Electron capture from hydrogen (n = 2) into P¹⁴⁺ (n = 17)

An electron in ℝ³ has H = −½Δ − 15/r_A − 1/r_B in atomic units, with A and B fixed R apart. In ξ = (r_A+r_B)/R and η = (r_B−r_A)/R, the level 17uσ of PH¹⁵⁺ has axial angular momentum m = 0, one node in ξ and 15 nodes in η, and 18vσ has one more in η (the names are those of the united atom). How close do their energies E come for 40 ≤ R ≤ 55?

Bounds are rounded outwards (lower ones down, upper ones up). Percentages and the tables' bounds on the gap come from the printed numbers.

A's n = 17 parabolic state with n₁ = 1, n₂ = 15 has E ≈ −0.3893 − 1/R − 119/(5R²) − 570.3/R³, and B's n = 2 state with n₂ = 0 has E ≈ −1/8 − 15/R + 45/R² − 90/R³. To order 1/R these uncertified curves meet at 14/(611/2312) = 53.0, and with all their terms at 46.5. Their combinations have 15 + 0 = 15 or 16 nodes in η.

With E = −2p²/R², 2r_Ar_B(H−E) is the sum of X = −∂(ξ²−1)∂ + p²(ξ²−1) − 16Rξ on ξ > 1 and Y = −∂(1−η²)∂ + p²(1−η²) − 14Rη on |η| < 1. Both levels use X's second eigenvalue α, with Y's 16th or 17th β. Those never coincide, so 17uσ and 18vσ can't cross. As α + β grows with p and vanishes at a level, the level is above a trial energy exactly when α + β > 0 there. On Laguerre and Legendre series, X and Y are diagonal plus a sum of squares. Dropping the squares beyond a cut gives exact floors under α and β, and zeroing the coefficients beyond it gives ceilings.
At R = 45.9 and p = 21.4, 17uσ has α ≤ −663.3 and β ≤ 662.3, so α + β ≤ −1, and 18vσ has α ≥ −663.4 and β ≥ 663.9, so α + β ≥ 0.5. In Y, 458.0(1−η²) − 642.6η crests at η = −0.70 with the value 683.4, 21.1 above 17uσ's β ≈ 662.3, so the electron has to tunnel from B to A.

At 45.9, cuts at N Laguerre and L Legendre terms give:
N | L | 17uσ | 18vσ | apart by at least | time
3 | 29 | [−0.891, −0.419] | [−0.776, −0.386] | overlap | 20 ms
4 | 32 | [−0.665, −0.433] | [−0.596, −0.411] | overlap | 20 ms
5 | 35 | [−0.487, −0.434] | [−0.442, −0.426] | overlap | 20 ms
5 | 38 | [−0.4400, −0.4356] | [−0.4375, −0.4329] | overlap | 30 ms
6 | 41 | [−0.43628, −0.43615] | [−0.43361, −0.43349] | 0.00254 | 20 ms
7 | 45 | [−0.43618, −0.43617] | [−0.43352, −0.43351] | 0.00265 | 30 ms

From 40 to 55 the two trade places. The last column has each one's probability (uncertified) of being on B's side of the crest in Y's potential.
R | 17uσ | 18vσ | gap ≤ | on B
40 | [−0.479, −0.478] | [−0.451, −0.450] | 0.029 | 0.90, 0.10
45 | [−0.4413, −0.4412] | [−0.4365, −0.4364] | 0.0049 | 0.83, 0.16
45.5 | [−0.4382, −0.4381] | [−0.4351, −0.4350] | 0.0032 | 0.67, 0.32
45.9 | [−0.436179, −0.436178] | [−0.433511, −0.433510] | 0.00267 | 0.39, 0.60
46.3 | [−0.4348, −0.4347] | [−0.4316, −0.4315] | 0.0033 | 0.15, 0.84
47 | [−0.4330, −0.4329] | [−0.4275, −0.4274] | 0.0056 | 0.03, 0.96
55 | [−0.422, −0.421] | [−0.386, −0.385] | 0.037 | <0.01, 0.97

A table says nothing between its rows, but the product RE falls as R grows, by the virial theorem. So on a stretch [x, y] the gap is at least (y × 18vσ's floor at y − x × 17uσ's ceiling at x)/y. For instance,
on [50.8, 55], (50.8×0.426 − 55×0.386)/55 ≥ 0.00746;
on [48.6, 50.8], (48.6×0.429 − 50.8×0.406)/50.8 ≥ 0.00442;
on [47.5, 48.6], (47.5×0.431 − 48.6×0.418)/48.6 ≥ 0.00324;
on [46, 46.19], (46×0.4357 − 46.19×0.4322)/46.19 ≥ 0.00170;
on [45.83, 46], (45.83×0.4364 − 46×0.4331)/46 ≥ 0.00168;
on [45.65, 45.83], (45.65×0.4373 − 45.83×0.4339)/45.83 ≥ 0.00168;
on [42.8, 44.28], (42.8×0.4566 − 44.28×0.4384)/44.28 ≥ 0.00293;
on [40, 42.8], (40×0.478 − 42.8×0.443)/42.8 ≥ 0.00372.
14 stretches prove a gap of at least 0.00150, 32 stretches (1.1 s) prove 0.00250, and 56 stretches (1.8 s) prove 0.00262. So the least gap is in [0.00262, 0.00267], which fixes it to 1.9%; its top end is 2.1% of hydrogen's n = 2 binding energy.

The slopes of the two series differ by 14/R² − 138/R³ − 1441/R⁴ = 0.00489 at R = 45.9. With that, Landau–Zener theory (no bound) gives even odds of capture in one passage at the radial speed π(0.00267)²/(2 ln 2 × 0.00489) = 0.0033.